Seven quantum particles joined as a network of 10 bonds: bounds from springs

Seven distinguishable particles of mass 1 move in the two-dimensional continuum at zero total momentum. They are bonded along 16, 17, 23, 27, 34, 37, 45, 56, 57, 67, and H = Σpᵢ²/2mᵢ + Σ_bonds v(r), with ħ = 1. Bound the ground-state energy E for v = −1/r and v = r⁶.

Bounds are rounded outwards (lower ones down, upper ones up), and the constants in their formulas in the safe direction. Percentages come from the printed numbers.

If the kinetic energy is at least Σap², with each p conjugate to its bond, then E is at least the sum of the lowest levels e(a) of ap² + v. The naive split divides each particle's 1/2m equally among its bonds. Any springs kr²/2 on the bonds give a split that wastes nothing: if their ground state has ⟨r²⟩ = D on a bond, then a = kD²/2 and p = Σₗ⟨rₗ·r⟩pₗ/⟨r²⟩ (optimized Hall–Post). In the tables D, a and e are rounded down in turn, and sums count each bond of a row. For k = 1 the normal modes' z = ω² solve (z² − 6z + 7)(z⁴ − 14z³ + 67z² − 128z + 79) = 0, and are 1.19, 1.59, 2.80, 3.86, 4.41, 6.15, so Σω = ΣD ≈ 10.57.
bonds | naive a | D | a
16 | 1/4 + 1/6 = 5/12 | 1.10033 | 0.60536
17 | 1/4 + 1/10 = 7/20 | 1.05700 | 0.55862
23 | 1/4 + 1/6 = 5/12 | 1.10715 | 0.61289
27 | 1/4 + 1/10 = 7/20 | 1.06447 | 0.56654
34 | 1/6 + 1/4 = 5/12 | 1.14735 | 0.65820
37 | 1/6 + 1/10 = 4/15 | 0.98015 | 0.48034
45 | 1/4 + 1/6 = 5/12 | 1.14589 | 0.65653
56 | 1/6 + 1/6 = 1/3 | 1.04974 | 0.55097
57 | 1/6 + 1/10 = 4/15 | 0.96839 | 0.46888
67 | 1/6 + 1/10 = 4/15 | 0.94805 | 0.44939

For v = −1/r, scaling gives e(a) = −1/a. The best springs obey k ∝ 1/D^(3/2), solved by iteration (0.06 s) and rounded.
bond | naive e | e at k = 1 | tuned k | D | a | e
16 | −2.400 | −1.652 | 0.71 | 1.2622 | 0.5655 | −1.769
17 | −2.858 | −1.791 | 0.77 | 1.1953 | 0.5500 | −1.819
23 | −2.400 | −1.632 | 0.65 | 1.3366 | 0.5806 | −1.723
27 | −2.858 | −1.766 | 0.73 | 1.2423 | 0.5633 | −1.776
34 | −2.400 | −1.520 | 0.56 | 1.4773 | 0.6110 | −1.637
37 | −3.750 | −2.082 | 0.86 | 1.1126 | 0.5322 | −1.879
45 | −2.400 | −1.524 | 0.57 | 1.4601 | 0.6075 | −1.647
56 | −3.000 | −1.815 | 0.82 | 1.1486 | 0.5409 | −1.849
57 | −3.750 | −2.133 | 0.94 | 1.0480 | 0.5162 | −1.938
67 | −3.750 | −2.226 | 1 | 1.0051 | 0.5051 | −1.980
Summing over bonds gives E ≥ −29.566 (naive), −18.141 (k = 1) and −18.017 (tuned k). Parabolas α + 0.97 kr²/2 that touch v lie above it, so envelope theory gives Σα + Σω ≤ −13.505 + 9.142 × √0.97, and E ≤ −4.501. A Gaussian with variances sD has ⟨H⟩ ≤ 2.2853/s − 11.370/√s, so E ≤ −14.142 at s = 0.162. Write it as exp(−ρ²/4s). Any function of this hyperradius ρ sees at most −0.76177∇² − 36.863/ρ in 12 dimensions, the operator that reproduces those terms, so E ≤ −14.742.
Thus −18.017 ≤ E ≤ −14.742. Relative to the best upper bound, the three splits fall short by 101%, 23% and 22%, and the envelope misses by 69%. Tuning the springs closes 4% of the gap left at k = 1.

For v = r⁶, scaling gives e(a) ≥ 2.60938 a^(3/4). The best springs obey k ∝ D², solved by iteration (0.06 s) and rounded.
bond | naive e | e at k = 1 | tuned k | D | a | e
16 | 1.353 | 1.7908 | 0.96 | 1.14379 | 0.62796 | 1.8407
17 | 1.187 | 1.6860 | 0.91 | 1.11356 | 0.56420 | 1.6986
23 | 1.353 | 1.8074 | 0.97 | 1.14108 | 0.63150 | 1.8484
27 | 1.187 | 1.7039 | 0.92 | 1.11503 | 0.57191 | 1.7160
34 | 1.353 | 1.9068 | 1 | 1.16318 | 0.67649 | 1.9464
37 | 0.968 | 1.5055 | 0.81 | 1.04993 | 0.44645 | 1.4251
45 | 1.353 | 1.9031 | 1 | 1.16270 | 0.67593 | 1.9451
56 | 1.144 | 1.6687 | 0.92 | 1.11146 | 0.56825 | 1.7078
57 | 0.968 | 1.4785 | 0.81 | 1.04523 | 0.44246 | 1.4156
67 | 0.968 | 1.4322 | 0.78 | 1.03041 | 0.41408 | 1.3469
Summing over bonds gives E ≥ 11.834 (naive), 16.8829 (k = 1) and 16.8906 (tuned k). Parabolas α + 2.85 kr²/2 that touch v lie below it, so envelope theory gives Σα + Σω ≥ −5.681 + 10.093 × √2.85, and E ≥ 11.357. A Gaussian with variances sD has ⟨H⟩ ≤ 2.5234/s + 655.75 s³, so E ≤ 17.779 at s = 0.189. Functions of its hyperradius see at most −0.84114∇² + 0.24396 ρ⁶ in 12 dimensions, so E ≤ 17.479.
Thus 16.8906 ≤ E ≤ 17.479. Relative to the best upper bound, the three splits fall short by 32%, 3.4% and 3.4%, and the envelope misses by 35%. Tuning the springs closes 1% of the gap left at k = 1.